The octupole polarizability of a Coulomb tail with a modified core, in two dimensions

One particle moves in the 2D continuum with H = −½∇² + V and V = 1/(2r) − 2/(r + 1/2). The positive function ψ = (1 + 2r) exp(−r) solves Hψ = Eψ with E = −1/2, and so is the ground state. For W = r³ cos 3φ, bound α = 2⟨Wψ|(H − E)⁻¹|Wψ⟩/⟨ψ|ψ⟩ from both sides, using only averages in ψ. Bounds are rounded outwards. Widths are taken from the printed bounds; other table entries, intermediate steps and diagnostics use unrounded values.

As an exception, percentages come from the printed numbers.

The density ψ² has ⟨r⁴⟩ = 75/2, ⟨r⁵⟩ = 3195/22, ⟨r⁶⟩ = 28035/44, ⟨r⁷⟩ = 34335/11 and ⟨r⁸⟩ = 371385/22. With u = rψ′/ψ, ⟨u²r⁴⟩ = 17955/44, ⟨u²r⁵⟩ = 22995/11 and ⟨u²r⁶⟩ = 257985/22, and by parts ⟨2urᵏ⟩ = −(k + 2)⟨rᵏ⟩. The angular factor Y = cos 3φ has mean square 1/2, and −r²∇²Y = 9Y.

For a trial response Fψ, the energy above E is ½⟨|∇F|²⟩, so Hylleraas's principle reads α ≥ ⟨4FW − |∇F|²⟩. With F = f(r)Y this is (1/2)⟨4fr³ − f′² − 9f²/r²⟩. The best multiple of r³ gives Kirkwood's α ≥ (1/2)×(28035/22)²/675 = 1164387/968 ≈ 1202. Adding r⁴ gives the matrix [675, 67095/22; 67095/22, 700875/44] and source v = (28035/22, 68670/11), so f = 86023r³/99084 + 3727r⁴/16514 and α ≥ (1/2)×2515.25 ≈ 1257.6.

From above, take any flow J that carries the induced charge, −∇·(ψ²J) = 2ψ²W. Then ⟨4FW − |∇F|²⟩ = ⟨|J|² − |J − ∇F|²⟩, so α ≤ ⟨|J|²⟩ (Thomson's principle), with no need for a gap. For J = aY r̂ + br∇Y, any a(r) fixes 9b = 2r⁴ + ra′ + (1 + 2u)a, and α ≤ (1/2)⟨a² + 9b²⟩. A purely angular flow gives α ≤ (2/9)⟨r⁸⟩ = 41265/11 ≈ 3752. For a = cr², the bound is (1/18)[742770/11 − 2×(140175/22)c + Bc²], with B = 4×(17955/44) − 18×(75/2) = 10530/11. At c = 3115/468 it is α ≤ 28731955/20592 ≈ 1396. Two terms have B = [10530/11, 47250/11; 47250/11, 970515/44] and the source 5v, so a = 49035r²/20212 + 14290r³/15159 and α ≤ 1258.0.

With n terms on each side (powers 3, 4, 5, 6, … in f, and one lower in a):
n | ms | α ≥ | α ≤ | width/α
1 | 0.9 | 1200 | 1400 | 16%
2 | 2 | 1257.62 | 1257.92 | 0.024%
3 | 5 | 1257.739 | 1257.821 | 0.0065%
4 | 11 | 1257.768 | 1257.795 | 0.0021%
6 | 19 | 1257.7797 | 1257.7839 | 0.00033%
8 | 26 | 1257.78132 | 1257.78216 | 6.7×10⁻⁵%
12 | 63 | 1257.781664 | 1257.781726 | 4.9×10⁻⁶%

Before rounding, the width is exactly ⟨|J − ∇F|²⟩. The flow accounts for 71% of it at n = 1 and 46% at n = 2. Kirkwood's value, 1164387/968, is 4.4% too low. Read backwards with the last row, Unsöld's α ≤ 2⟨W²⟩/Δ limits the gap Δ from E to this channel's spectrum to at most 0.5066, which says less than the continuum's threshold, 1/2 above E.